Three-index conditions on a few orbitals: the 1-methylallyl radical (CH₃CHCHCH₂), (7e, 7o)

The model geometry is Cs, with these bond lengths in Å: C1–C2 1.37; C2–C3 1.38; C3–C4 1.48; C1–H1 1.07; C1–H2 1.08; C2–H3 1.08; C3–H4 1.08; C4–H5, C4–H7 1.09; C4–H6 1.09. Angles: C3–C2–C1 125°, C4–C3–C2 124°, H3–C2–C1 118°, H1–C1–C2 122°, H2–C1–C2 121°, H4–C3–C2 119°, H6–C4–C3 111°, H5–C4–C3 111°. Dihedrals: H5–C4–C3–C2 −121°, C4–C3–C2–C1 180°, C3–C2–C1–H1 180°, H2–C1–C2–C3 0°, H4–C3–C2–C1 0°, H6–C4–C3–C2 0°, H3–C2–C1–H1 0°. H is the Coulomb Hamiltonian of 7 electrons in the 7 natural orbitals of a ²A″ CASSCF/def2-SVP solution, with 12 inner orbitals (11 a′, 1 a″) kept full. This finite model is defined by its integrals in double precision, and its lower bounds say nothing about the continuum.

Orbitals (Cs labels; main atomic weights):
1 (a′): σ(C2–C3); C2 2p 37%, C3 2p 35%
2 (a′): σ(C1–H2); H2 1s 43%, C1 2p 38%
3 (a″): π(C1–C2, C2–C3); C2 2p 50%, C3 2p 26%
4 (a″): nonbonding; C1 2p 55%, C3 2p 42%
5 (a″): π*(C1–C2, C2–C3); C2 2p 50%, C3 2p 28%
6 (a′): σ*(C1–H2); H2 1s 49%, C1 2p 23%
7 (a′): σ*(C2–C3); C2 2p 25%, C3 2p 23%, C3 2s 21%

The determinant Φ with occupations |2221000⟩ and unpaired spins up lies at −155.3704 hartree. E is H's lowest doublet eigenvalue, in millihartree (mEh) from there, and −E will be called the correlation energy. On which orbitals must T1 and T2′ be imposed to mend the DQG lower bound?

Energy bounds are rounded outwards (lower ones down, upper ones up). The gaps and percentages that follow come from the printed numbers.

⟨H⟩ is linear in the one- and two-electron density matrices (the moments), so its minimum under conditions that every state obeys is a lower bound, here certified in interval arithmetic. The minimizing moments are called the optimum. With annihilators a, occupations n = a†a and their total N, ⟨B†B⟩ ≥ 0 for any linear combination B of monomials aa (D), a†a† (Q) or a†a (G). For aaa (T1) or a†aa (T2), the three-electron terms cancel in ⟨B†B + BB†⟩ ≥ 0. T2′ is ⟨B†B + CC†⟩ ≥ 0, where C is of type a†aa and B adds single annihilators to it. With S_z = S = 1/2, the sum rules are ⟨X(N↑ − 4)⟩ = ⟨X(N↓ − 3)⟩ = ⟨XS₊⟩ = 0 for X = 1 or a†a.

Full CI (392 ²A″ functions) gives a state Ψ with the leading weights |2221000⟩ 0.918, |2211100⟩ 0.044, |2201200⟩ 0.015, |2021020⟩ 0.0058, |1211101⟩ 0.0045, |0221002⟩ 0.0027 and occupations 1.984, 1.981, 1.917, 1.000, 0.083, 0.019, 0.016. Ψ proves E ≤ −81.2896 and is numerically exact, so a lower bound's gap to that is its own slack. DQG gives E ≥ −86.15 in 1.1 s, a gap of 4.8604 mEh, or 6.0% of the correlation energy.

Restricted to k orbitals, T1 and T2′ are matrices with one row for each operator, or C(2k,3) + 2k C(2k,2) + 2k rows. The DQG optimum, with (uncertified) occupations 1.982, 1.979, 1.911, 1.000, 0.089, 0.021, 0.018, violates them by over 10⁻⁵ on 11 of the 21 pairs, 35 of the 35 triples and 35 of the 35 quadruples of orbitals. An eigenvalue is the least value of a condition's mean square over B with coefficients of norm 1. Each line below adds the conditions on one of the most violated sets to DQG, or on all sets of a size at once, as separate matrices.
orbitals | rows | lowest eigenvalue | E ≥ | DQG gap closed
{2,4} | 32 | −0.0013 | −86.15 | 0%
{4,6} | 32 | −0.0011 | −86.15 | 0%
{1,4,7} | 116 | −0.0024 | −86.08 | 1.4%
{4,6,7} | 116 | −0.0022 | −86.11 | 0.8%
{1,2,5} | 116 | −0.0019 | −86.13 | 0.4%
{1,4,6,7} | 288 | −0.0031 | −85.95 | 4.1%
{1,3,4,7} | 288 | −0.0028 | −86.04 | 2.3%
{1,2,4,7} | 288 | −0.0028 | −86.02 | 2.7%
{1,4,5,7} | 288 | −0.0027 | −86.04 | 2.3%
all pairs | 672 | – | −86.12 | 0.6%
all triples | 4060 | – | −85.82 | 6.8%

Now grow the best of those quadruples, 1 [σ(C2–C3)], 4 [nonbonding], 6 [σ*(C1–H2)] and 7 [σ*(C2–C3)], by adding each time the orbital that exposes the lowest eigenvalue. The DQG optimum violates T1 on the set. Take B₁ = a₄↓a₁↓a₁↑ and B₂ = a₇↓a₄↑a₁↓ (braces are anticommutators).
rounded mean of | Ψ | DQG
{B₁†, B₁} = n₁↑n₁↓n₄↓ + (1−n₁↑)(1−n₁↓)(1−n₄↓) = 1 − n₁↑ − n₁↓ − n₄↓ + n₁↑n₁↓ + n₁↑n₄↓ + n₁↓n₄↓ | 0.0347 | 0.0343
{B₂†, B₂} = n₁↓n₄↑n₇↓ + (1−n₁↓)(1−n₄↑)(1−n₇↓) | 0.0021 | −0.0003
{B₁†, B₂} = −[n₁↓ + (1−n₁↓)]a†₁↑a†₄↓a₇↓a₄↑ = −a†₁↑a†₄↓a₇↓a₄↑ | 0.0045 | 0.0059
The last column's −0.0003 for B₂ is already impossible, and the cross term makes it worse. For B = B₁ − 4B₂, ⟨B†B + BB†⟩ = 0.0343 − 16×0.0003 − 8×0.0059 = −0.0177, against 0.0323 in Ψ.
The DQG optimum violates T2′ on the set. For B = a†₆↑a₆↓a₄↓, {B†, B} = n₄↓(1−n₆↑)n₆↓ + (1−n₄↓)n₆↑(1−n₆↓) = n₆↑ − n₄↓n₆↑ + n₄↓n₆↓ − n₆↑n₆↓ has the mean 0.0019 in Ψ, but −0.0011 in that optimum. With 288 rows on {1,4,6,7} (1.7 s), E ≥ −85.95: 4.1% of the DQG gap is closed.

Adding orbital 2, 3 or 5 would expose an eigenvalue of −0.0025, −0.0019 or −0.0020, so 2 [σ(C1–H2)] is next. The previous optimum violates T1 on the enlarged set. For B = a₆↑a₂↑a₁↑, {B†, B} = n₁↑n₂↑n₆↑ + (1−n₁↑)(1−n₂↑)(1−n₆↑) = 1 − n₁↑ − n₂↑ − n₆↑ + n₁↑n₂↑ + n₁↑n₆↑ + n₂↑n₆↑ has the mean 0.0009 in Ψ, but −0.0006 in that optimum.
The previous optimum violates T2′ on the enlarged set. For B = a†₂↓a₂↑a₁↑, {B†, B} = n₁↑n₂↑(1−n₂↓) + (1−n₁↑)(1−n₂↑)n₂↓ = n₂↓ + n₁↑n₂↑ − n₁↑n₂↓ − n₂↑n₂↓ has the mean 0.0017 in Ψ, but −0.0008 in that optimum. With 580 rows on {1,2,4,6,7} (2.8 s), E ≥ −85.35: 16% of the DQG gap is closed.

Adding orbital 3 or 5 would expose an eigenvalue of −0.0025 or −0.0029, so 5 [π*(C1–C2, C2–C3)] is next. The previous optimum violates T1 on the enlarged set. Take B₁ = a₇↓a₅↑a₂↓, B₂ = a₆↓a₅↑a₁↓ and B₃ = a₆↓a₅↑a₂↓.
rounded mean of | Ψ | optimum
{B₁†, B₁} = n₂↓n₅↑n₇↓ + (1−n₂↓)(1−n₅↑)(1−n₇↓) = 1 − n₂↓ − n₅↑ − n₇↓ + n₂↓n₅↑ + n₂↓n₇↓ + n₅↑n₇↓ | 0.0104 | 0.0088
{B₂†, B₂} = n₁↓n₅↑n₆↓ + (1−n₁↓)(1−n₅↑)(1−n₆↓) | 0.0056 | 0.0045
{B₃†, B₃} = n₂↓n₅↑n₆↓ + (1−n₂↓)(1−n₅↑)(1−n₆↓) | 0.0023 | 0.0007
{B₁†, B₂} = [n₅↑ + (1−n₅↑)]a†₂↓a†₇↓a₆↓a₁↓ = a†₂↓a†₇↓a₆↓a₁↓ | 0.0002 | 0.0001
{B₁†, B₃} = [n₂↓n₅↑ − (1−n₂↓)(1−n₅↑)]a†₇↓a₆↓ = −(1 − n₂↓ − n₅↑)a†₇↓a₆↓ | 0.0030 | 0.0026
{B₂†, B₃} = [n₅↑n₆↓ − (1−n₅↑)(1−n₆↓)]a†₁↓a₂↓ = −(1 − n₅↑ − n₆↓)a†₁↓a₂↓ | −0.0013 | −0.0015
For B = B₁ − B₂ − 3B₃, the last column gives ⟨B†B + BB†⟩ = 0.0088 + 0.0045 + 9×0.0007 − 2×0.0001 − 6×0.0026 − 6×0.0015 = −0.0052, against 0.0105 in Ψ.
The previous optimum violates T2′ on the enlarged set. Take B₁ = a†₅↓a₇↑a₂↑ and B₂ = a†₅↓a₆↑a₂↑.
rounded mean of | Ψ | optimum
{B₁†, B₁} = n₂↑(1−n₅↓)n₇↑ + (1−n₂↑)n₅↓(1−n₇↑) = n₅↓ − n₂↑n₅↓ + n₂↑n₇↑ − n₅↓n₇↑ | 0.0054 | 0.0040
{B₂†, B₂} = n₂↑(1−n₅↓)n₆↑ + (1−n₂↑)n₅↓(1−n₆↑) | 0.0018 | 0.0002
{B₁†, B₂} = [n₂↑(1−n₅↓) − (1−n₂↑)n₅↓]a†₇↑a₆↑ = (n₂↑ − n₅↓)a†₇↑a₆↑ | 0.0017 | 0.0019
In the last column the cross term's size exceeds the Cauchy–Schwarz limit √(0.0040×0.0002) = 0.0009. For B = B₁ − 2B₂, ⟨B†B + BB†⟩ = 0.0040 + 4×0.0002 − 4×0.0019 = −0.0028, against 0.0058 in Ψ. With 1,024 rows on {1,2,4,5,6,7} (5.5 s), E ≥ −83.75: 49% of the DQG gap is closed.

Orbital 3 [π(C1–C2, C2–C3)] comes last. With 1,652 rows on {1,2,3,4,5,6,7} (14 s), E ≥ −81.3941: 98% of the DQG gap is closed, and 0.1045 mEh (0.13% of the correlation energy) is left.

So 6 of the 7 orbitals, with 62% of the rows, bring 50% of what all 7 gain.